The hyperfine ground state of a vacancy with 15 nuclei

A spin 1, S₁, has H = Σ A S₁·I (model values, MHz) with 3 × ¹⁴N (I = 1, A = 60), 3 × ¹¹B (I = 3/2, A = 15), 3 × ¹⁴N (I = 1, A = 8), 3 × ¹¹B (I = 3/2, A = 3) and 3 × ¹⁴N (I = 1, A = −6). Bound the lowest energy E₀.

Bounds are rounded outwards (lower ones down, upper ones up), term by term in the sums for δ and for the coupled state. Errors come from the printed bounds.

E₀ is at least the sum of the minima of H's parts, and for spins a ≤ b a dot product lies between −a(b+1) and ab. Nucleus by nucleus, E₀ ≥ −3×60×1×(1 + 1) − 3×15×1×(3/2 + 1) − 3×8×1×(1 + 1) − 3×3×1×(3/2 + 1) − 3×6×1×1 = −561.

Call the groups' total spins S₂ to S₆. A star of bonds has no sign problem, so by Perron–Frobenius the ground state has each at its largest size, K = 3×1 = 3 for S₂, 3×3/2 = 9/2 for S₃, 3×1 = 3 for S₄, 3×3/2 = 9/2 for S₅ and 3×1 = 3 for S₆. Lieb–Mattis gives its total spin, S = |3 + 9/2 + 3 + 9/2 − 3 − 1| = 11. The collinear state gives E₀ ≤ −1×(60×3 + 15×9/2 + 8×3 + 3×9/2 + 6×3) = −303, and group by group E₀ ≥ −60×1×(3 + 1) − 15×1×(9/2 + 1) − 8×1×(3 + 1) − 3×1×(9/2 + 1) − 6×1×3 = −389.

Slice the couplings into nested layers, each with one coupling to a sum of spins S(…):
  45 S₁·S₂ ≥ −45×1×(3 + 1) = −180
  7 S₁·S(2,3) ≥ −7×1×(15/2 + 1) = −59.5
  5 S₁·S(2,3,4) ≥ −5×1×(21/2 + 1) = −57.5
  3 S₁·S(2,3,4,5) ≥ −3×1×(15 + 1) = −48
  −6 S₁·S₆ ≥ −6×1×3 = −18
So E₀ ≥ −363.

The negative couplings give at least −18, and the positive ones can be treated better. Split S₁ into 2 spins 1/2, and minimize each alone. For spin 1/2 and A > 0 the ground state has every group up and the central spin down, mixed with single flip-flops. Its energy is −ΣAK/2 − δ, where the secular equation reads δ = Σ A²K/(2ΣAK + 2δ − A). Here 2ΣAK = 570 and A²K = 60²×3 = 10800, 15²×9/2 = 1012.5, 8²×3 = 192, 3²×9/2 = 40.5. The right side falls with δ, so upper and lower bounds alternate, starting from half the largest A:
  δ ≤ 30 gives δ ≥ 10800/570 + 1012.5/615 + 192/622 + 40.5/627 ≥ 18.94 + 1.64 + 0.3 + 0.06 = 20.94
  δ ≥ 20.94 gives δ ≤ 10800/551.88 + 1012.5/596.88 + 192/603.88 + 40.5/608.88 ≤ 19.57 + 1.7 + 0.32 + 0.07 = 21.66
  δ ≤ 21.66 gives δ ≥ 10800/553.32 + 1012.5/598.32 + 192/605.32 + 40.5/610.32 ≥ 19.518 + 1.692 + 0.317 + 0.066 = 21.593
  δ ≥ 21.593 gives δ ≤ 10800/553.186 + 1012.5/598.186 + 192/605.186 + 40.5/610.186 ≤ 19.524 + 1.693 + 0.318 + 0.067 = 21.602
So E₀ ≥ −18 − 2×(570/4 + 21.602) = −346.204.

From above, couple spins of sizes a and b to c (a ⊗ b → c), step by step. In a coupled state Sᵢ acts as gᵢS(X) (projection theorem), with g = 1 at first. Joining X to Y adds the energy G times the product S(X)·S(Y), where G = Σ A gᵢgⱼ over the bonds between them:
  Align S(2,3) to 15/2: g = 2/5 for spin 3 and 3/5 for spin 9/2.
  S₁ with S(2,3), 1 ⊗ 15/2 → 13/2: product (48.75 − 2 − 63.75)/2 = −8.5, G = 60×(2/5) + 15×(3/5) = 33, energy −280.5; g scales by (2 − 8.5)/48.75 = −2/15 and 17/15.
  S(1,2,3) with S₄, 13/2 ⊗ 3 → 19/2: product (99.75 − 48.75 − 12)/2 = 19.5, G = 8×(−2/15) = −16/15, energy −20.8; g scales by (48.75 + 19.5)/99.75 = 13/19 and 6/19.
  S(1,2,3,4) with S₆, 19/2 ⊗ 3 → 13/2: product (48.75 − 99.75 − 12)/2 = −31.5, G = −6×(−26/285) = 52/95, energy −1638/95; g scales by (99.75 − 31.5)/48.75 = 7/5 and −2/5.
  S(1,2,3,4,6) with S₅, 13/2 ⊗ 9/2 → 11: product (132 − 48.75 − 24.75)/2 = 29.25, G = 3×(−182/1425) = −182/475, energy < −11.20.
So E₀ ≤ −280.5 − 20.8 − 1638/95 − 11.20 < −329.74, with S = 11.

Diagonalizing 1017 states certifies −343.98 ≤ E₀ ≤ −343.97 MHz. Measured from the upper end, and relative to the 40.97 that it gains below the collinear state, the errors are 530% for nuclei, 110% for groups, 46% for layers, 5.5% for δ and 35% for the coupled state. At total Sᶻ = 11, ⟨Sᶻ⟩ ≈ −0.835 for S₁, 2.775 for S₂, 4.372 for S₃, 2.944 for S₄, 4.468 for S₅ and −2.724 for S₆.